A static Holstein distortion of the spinless t–V model on the dimerized chain at n = 1/2

Spinless fermions move on an infinite one-dimensional lattice with sites A, B, C and D in each cell. Each cell's bonds, with the far end's cell offset in brackets, are of two types:
  α (strong): A–B, C–D, with t = 1, V = 3
  β (weak): B–C, D–A(1), with t = 0.7, V = 2.1
Each site has two bonds.

  H = Σ_bonds [−t T_ij + V q_i q_j],

with T_ij = c†_i c_j + h.c. and q_i = n_i − ½. There are n = 1/2 fermions per site, or 2 per cell, and e is the ground-state energy per site. A static distortion adds u n_i to H on A and B, and subtracts it on C and D, at an elastic cost Ku² per site, with |u| ≤ 4. For which K does the minimum of Φ = e(u) + Ku² provably lie at u ≠ 0, and where?

Bounds on e, Φ and |u| are rounded outwards (lower ones down, upper ones up), and the limits on K down. Gaps come from the printed numbers.

Lower bounds come from Anderson's argument. In a symmetry-averaged state equivalent terms have equal means, so one cell of H − μ Σ q_i has the same mean as any cluster operator h with the same total coefficient for each type of term. That mean is at least the lowest level of h over all particle numbers. All sites are equivalent. At u ≠ 0 only the symmetries that keep the distortion count, so some types split. The coefficients are optimized on the sites A0 B0 C0 D0 A1 B1, and then on A0 B0 C0 D0 A1 B1 C1 D1 A2 B2 C2 D2 A3, in 2 s a point. Sites are named by position, so B1 is site B of cell 1. Upper bounds are from matrix-product states of bond dimension up to 56. The gap between the two is given relative to the energy 0.9464 that the undistorted trial state gains over uncorrelated sites, filled at random. At u = 0 these have energy 0.

At u = 0, with sites numbered from 1 as listed, the coefficients on six sites round to
  h = −0.53(T_12 + T_56)/2 − 1.47 T_34 − 1.4(T_23 + T_45)/2 + 1.22(q_1 q_2 + q_5 q_6)/2 + 4.78 q_3 q_4 + 4.2(q_2 q_3 + q_4 q_5)/2.
With 0, 1, 2, … fermions the lowest levels are about 2.55, −2.49, −3.53, −3.871, −3.53, −2.49, 2.55. The proved minimum gives e ≥ −3.8708/4 = −0.9677.

At u = 2, the coefficients on six sites, at μ = 0.08, round to
  h = −(T_12 + T_56)/2 − T_34 − 1.4(T_23 + T_45)/2 + 3(q_1 q_2 + q_5 q_6)/2 + 3 q_3 q_4 + 4.2(q_2 q_3 + q_4 q_5)/2 + 1.59(q_1 + q_6)/2 + 2.25(q_2 + q_5)/2 − 4.16(q_3 + q_4)/2.
The levels are about 2.71, −3.02, −4.378, −4.378, −4.12, −0.94, 2.39. The proved minimum gives e ≥ −4.3782/4 ≥ −1.0946.

The table's other lower bounds, including all those on 13 sites, come from separate certificates that are not shown. Unless stated otherwise, what follows uses the better lower bound in each row.
u | lower bound, 6 sites | lower bound, 13 sites | upper bound | gap
0 | −0.9677 | −0.9472 | −0.9464 | 0.085%
0.25 | −0.9764 | −0.9477 | – | –
0.5 | −0.9766 | −0.9492 | −0.9483 | 0.095%
1 | −0.9832 | −0.9570 | −0.9554 | 0.17%
1.5 | −1.0093 | −0.9829 | −0.9766 | 0.67%
2 | −1.0946 | −1.0854 | −1.0847 | 0.074%
2.5 | −1.2620 | −1.2605 | −1.2603 | 0.021%
3 | −1.4723 | −1.4720 | −1.4719 | 0.011%
4 | −1.9380 | −1.9379 | – | –

The lattice distorts if some trial state has Φ below the lower bound at u = 0:
  u = 0.5: (−0.9472 + 0.9483)/0.5² proves it for K < 0.004
  u = 1: (−0.9472 + 0.9554)/1² proves it for K < 0.008
  u = 1.5: (−0.9472 + 0.9766)/1.5² proves it for K < 0.013
  u = 2: (−0.9472 + 1.0847)/2² proves it for K < 0.034
  u = 2.5: (−0.9472 + 1.2603)/2.5² proves it for K < 0.050
  u = 3: (−0.9472 + 1.4719)/3² proves it for K < 0.058
So u ≠ 0 for every K < 0.058. The bound from six sites would reach K < 0.056. If the trial energy at u = 0 were exact, the limit would be 0.058.

A symmetry reverses u, and e is concave in u since H is linear in it. So between grid points e lies above the chords of the lower bounds. At K = 0.047 the best trial state has Φ ≤ −1.4719 + 0.047 × 3² ≤ −1.0489.
range of u | slope of the chord | Φ is at least | verdict
0 to 0.25 | −0.002 | −0.9473 | excluded
0.25 to 0.5 | −0.006 | −0.9448 | excluded
0.5 to 1 | −0.0156 | −0.9375 | excluded
1 to 1.5 | −0.0518 | −0.9100 | excluded
1.5 to 2 | −0.205 | −0.8974 | excluded
2 to 2.5 | −0.3502 | −0.9668 | excluded
2.5 to 3 | −0.423 | −1.0490 | possible
3 to 4 | −0.4659 | −1.1859 | possible
Solving for the crossings, and rounding outwards, leaves 2.99 ≤ |u| ≤ 4.

At K = 0.032, u = 3 gives Φ ≤ −1.1839, which leaves 2.99 ≤ |u| ≤ 4. At K = 0.09, u = 0 gives Φ ≤ −0.9464, which leaves |u| ≤ 0.11. At K = 0.3, u = 0 gives Φ ≤ −0.9464, which leaves |u| ≤ 0.06.